The magnetization curve of a spin-½ Heisenberg strip with three sites, one triangle and four squares per cell

Each cell n ∈ ℤ has spins aₙ, bₙ and cₙ of length ½ (ħ = 1), and

H = H₀ − h Sᶻ_total, with H₀ = Σₙ [aₙ·bₙ + aₙ·cₙ + aₙ·bₙ₊₁ + bₙ·bₙ₊₁ + bₙ·cₙ₊₁ + cₙ·aₙ₊₁ + cₙ·aₙ₊₂].

Bound M, the ground state's Sᶻ per cell, for h ≥ 0.

Bounds on energies, M and h are rounded outwards (lower ones down, upper ones up). Widths come from the printed bounds.

Let e(h) be the ground-state energy per cell. At h = 2.4, the translates of

K = 1.12 a₁·b₁ − 0.12 a₂·b₂ + 0.64 a₁·c₁ + 0.36 a₂·c₂ + a₁·b₂ + b₁·b₂ + b₁·c₂ + 0.28 c₁·a₂ + 0.72 c₂·a₃ + c₁·a₃ − 1.2 aᶻ₁ − 0.1 aᶻ₂ − 1.1 aᶻ₃ − 1.44 bᶻ₁ − 0.96 bᶻ₂ − 1.22 cᶻ₁ − 1.18 cᶻ₂

add up to H. The lowest sectors of K begin at −2.362 for total Sᶻ = −½ (35 states), −3.011 for ½ (35), −3.010 for 3/2 (21) and −2.736 for 5/2 (7). So e(2.4) ≥ −3.011.

Below, L ≤ e comes in the same way from clusters of up to ten spins, with the best added operator that cancels between translates. These are separate certificates, which are not printed, and L(2.4) = −2.644 improves on the bound from K. A matrix-product state with ⟨H₀⟩ ≤ ε and magnetization m (both rounded safely) gives e ≤ U = ε − hm, rounded up. Reversing all spins shows that M ≥ 0 for h > 0. A ground state at h is a trial state at h′, so (h′ − h)M ≤ U(h) − L(h′), and the best h′ on each side gives the last column. A cluster certificate proves M = 1.5 for h > 3.899.

h | ε | m | U | L | proved M
0 | −1.7194 | 0 | −1.7194 | −1.848 | within ±0.27
0.3 | −1.707 | 0.0666 | −1.7269 | −1.858 | 0 to 0.36
0.6 | −1.6604 | 0.1694 | −1.762 | −1.893 | 0 to 0.45
0.9 | −1.5792 | 0.2773 | −1.8287 | −1.957 | 0 to 0.53
1.2 | −1.3772 | 0.4628 | −1.9325 | −2.048 | 0.08 to 0.59
1.5 | −1.3321 | 0.5 | −2.0821 | −2.163 | 0.21 to 0.63
1.8 | −1.3321 | 0.5 | −2.2321 | −2.303 | 0.30 to 0.69
2.1 | −1.3321 | 0.5 | −2.3821 | −2.461 | 0.37 to 0.80
2.4 | −0.8542 | 0.7153 | −2.5709 | −2.644 | 0.45 to 0.92
2.7 | −0.5153 | 0.8478 | −2.8043 | −2.86 | 0.57 to 1.00
3 | −0.2215 | 0.9512 | −3.0751 | −3.119 | 0.71 to 1.10
3.3 | 0.152 | 1.0689 | −3.3753 | −3.403 | 0.85 to 1.21
3.6 | 0.5889 | 1.196 | −3.7167 | −3.741 | 1.04 to 1.28
3.9 | 1.75 | 1.5 | −4.1 | −4.1 | 1.5

The trial states stay at m ≈ 1/2 (1/3 of saturation) from h = 1.5 to 2.1, but with U − L up to 0.0809 there, M is held only loosely. The trial state at h = 1.5 has, averaged over n, ⟨aᶻₙ⟩ = −0.219, ⟨bᶻₙ⟩ = 0.352, ⟨cᶻₙ⟩ = 0.367, ⟨aₙ·bₙ⟩ = −0.346, ⟨aₙ·cₙ⟩ = −0.264, ⟨aₙ·bₙ₊₁⟩ = −0.366, ⟨bₙ·bₙ₊₁⟩ = 0.171, ⟨bₙ·cₙ₊₁⟩ = 0.091, ⟨cₙ·aₙ₊₁⟩ = −0.337 and ⟨cₙ·aₙ₊₂⟩ = −0.281.

At h = 1.8, the rows 1.2 and 2.4 give (−2.048 + 2.2321)/0.6 ≤ M ≤ (−2.2321 + 2.644)/0.6. That interval depends on the cluster (a run of sites in the order a₁, b₁, c₁, a₂, …) as follows.

best of up to three clusters of each length, by the sum of both L | L(1.2) | L(2.4) | M(1.8) | width, as a part of saturation | time
c₁…c₃ | −2.362 | −2.811 | 0 to 0.97 | 65% | 0.3 s
a₁…b₃ | −2.302 | −2.734 | 0 to 0.84 | 56% | 0.5 s
c₁…b₄ | −2.122 | −2.674 | 0.18 to 0.74 | 37% | 2 s
first table (up to 10 spins) | −2.048 | −2.644 | 0.30 to 0.69 | 26% | 14 s

The rounded table can't prove an exactly flat plateau, but it limits how wide one can be. A state of magnetization M has ⟨H₀⟩ ≥ L + hM for every row of the first table. To be a ground state it must lie at or below every trial energy, which is possible only between the fields listed here for chosen values of M.

M | ⟨H₀⟩ ≥ | lowest h | highest h
0 | −1.848 | 0 | (−1.5792 + 1.848)/0.2773 ≤ 0.97
1/2 | −1.403 | (−1.403 + 1.5792)/(0.5 − 0.2773) ≥ 0.79 | (−0.8542 + 1.403)/(0.7153 − 0.5) ≤ 2.55
1 | −0.103 | (−0.103 + 0.5153)/(1 − 0.8478) ≥ 2.70 | (0.5889 + 0.103)/(1.196 − 1) ≤ 3.54